The ground-state spin of Fe₇ as a sulfide-bridged trigonal prism with one end capped

Sites 1, 5, 6, 7 are Fe³⁺ (s = 5/2); sites 2, 3, 4 are Fe²⁺ (s = 2). H = Σ J Sᵢ·Sⱼ over 12 bonds (model values, cm⁻¹):
J = 250 on 2–5, 3–6, 4–7
J = 200 on 5–6, 5–7, 6–7
J = 150 on 2–3, 2–4, 3–4
J = 100 on 1–2, 1–3, 1–4
Without diagonalizing, which total spin from 0 to 16 has the least energy E(S)? M is the total Sᶻ.

Bounds, including those in the coupled state's steps, are rounded outwards (lower ones down, upper ones up). Differences and the percentage come from the printed bounds.

Lieb–Mattis fails on the loop 1–2–3–1, with its 3 antiferromagnetic bonds. A best collinear state turns 3, 4, 5 down and frustrates 1–2, 3–4, 6–7, for an energy −10800 + 2×2350 = −6100 and |M| = 3.

S(A) sums the spins on the sites A, and a ⊗ b → c gives the sizes of two spins and of their sum. In a coupled state Sᵢ acts as gᵢS(A) (projection theorem), with g = 1 at first. Joining A to B adds the energy K times the product S(A)·S(B), where K = Σ J gᵢgⱼ over the bonds between them:
  Align S(1,6) to 5: g = 1/2.
  Align S(2,7) to 9/2: g = 4/9 for s = 2 and 5/9 for s = 5/2.
  S(2,7) with S₄, 9/2 ⊗ 2 → 5/2: product (8.75 − 24.75 − 6)/2 = −11, K = 150×(4/9) + 250×(5/9) = 1850/9, energy −20350/9; g scales by (24.75 − 11)/8.75 = 11/7 and −4/7.
  S(2,4,7) with S₅, 5/2 ⊗ 5/2 → 1: product (2 − 8.75 − 8.75)/2 = −7.75, K = 250×(44/63) + 200×(55/63) = 22000/63, energy < −2706.3; g scales by 1/2 and 1/2.
  S(1,6) with S₃, 5 ⊗ 2 → 3: product (12 − 30 − 6)/2 = −12, K = 100×(1/2) + 250×(1/2) = 175, energy −2100; g scales by (30 − 12)/12 = 3/2 and −1/2.
  S(1,3,6) with S(2,4,5,7), 3 ⊗ 1 → 2: product (6 − 12 − 2)/2 = −4, K = 100×(22/63)×(3/4) + 100×(−2/7)×(3/4) + 150×(−1/2)×(22/63) + 150×(−1/2)×(−2/7) + 200×(1/2)×(3/4) + 200×(55/126)×(3/4) = 2950/21, energy −11800/21.
So min E ≤ −20350/9 − 2706.3 − 2100 − 11800/21 < −7629.3, with S = 2. A matrix-product state certifies E(2) ≤ −8152.1. Any sector with a lower bound above that is out.

Split H − 775M into solvable pieces, whose minima add up to a lower bound. M′ is a piece's own M:
  250 S₂·S₅ − 375M′ is least at 2 ⊗ 5/2 → 1/2: 250×(−7) − 375×(1/2) = −1937.5; likewise S₃·S₆ and S₄·S₇
  25 S(2,3,4)² − 50M′ is least at spin 0: 25×0 − 50×0 = 0
  100 S(5,6,7)² − 400M′ is least at spin 3/2: 100×3.75 − 400×(3/2) = −225
  50 S(1,2,3,4)² − 350M′ is least at spin 5/2: 50×8.75 − 350×(5/2) = −437.5
Bonds in several pieces get their full J: 100 + 50 = 150 on 2–3 (and bonds equivalent by symmetry). The pieces' fields total 350 on 1; 375 + 350 + 50 = 775 on 2, 3, 4; 400 + 375 = 775 on 5, 6, 7. The field missing on single spins costs at most 425×(5/2) = 1062.5. Subtract the squares' s(s+1) terms, 4412.5. The sum is −3×1937.5 − 225 − 437.5 − 1062.5 − 4412.5 = −11950, so at M = S, E(S) ≥ −11950 + 775S. That reaches −8152.1 at S ≈ 4.90, and excludes S ≥ 5.

A moment bound minimizes ⟨H⟩ requiring only ⟨O†O⟩ ≥ 0 for spin polynomials O of a given degree (at degree 3, scalars and vectors on connected sites), and that S² acts as S(S+1) in the moments used. Optimality adds two facts about a sector's lowest state: ⟨[H, Sᵢ·Sⱼ×Sₖ]⟩ = 0, and ⟨[O, [H, O]]⟩ ≥ 0 for O = Σ c Sᵢ·Sⱼ. Certified bounds on E(S) (costs are for S = 2), with a dash where one wasn't run:
S | multiplets | degree 1 (6 moments, <0.1 s) ≥ | degree 2 (56, <0.1 s) ≥ | + optimality (56, 0.1 s) ≥ | + degree 3 (286, 0.4 s) ≥ | trial ≤
0 | 381 | −9236.8 | −7978.7 | – | – | –
1 | 1090 | −9567.6 | −8247.3 | −8217.5 | −8103.1 | −8064.5
2 | 1650 | −9590.0 | −8329.9 | −8297.6 | −8197.4 | −8152.1
3 | 1995 | −9432.5 | −8165.3 | −8138.4 | −8042.6 | −8018.5
4 | 2105 | −9100.6 | −7770.3 | – | – | –
The spins not listed are already excluded.

Degree 1 removes none; degree 2 removes S = 0 and 4; optimality removes S = 3; degree 3 removes S = 1. E(2) is enclosed to 45.3 cm⁻¹ (0.56% of 8152.1). So the ground state has S = 2, and not the collinear 3. The lowest level of another spin lies between −8103.1 + 8152.1 = 49 and −8064.5 + 8197.4 = 132.9 cm⁻¹ higher.

Uncertified mean ⟨Sᶻᵢ⟩ at M = S = 2 in the last relaxation (trial state in brackets): 2.30 (2.31) on {1}, −0.27 (−0.25) on {2,3,4}, 0.16 (0.14) on {5,6,7}. Over all sites they add up to M, apart from rounding.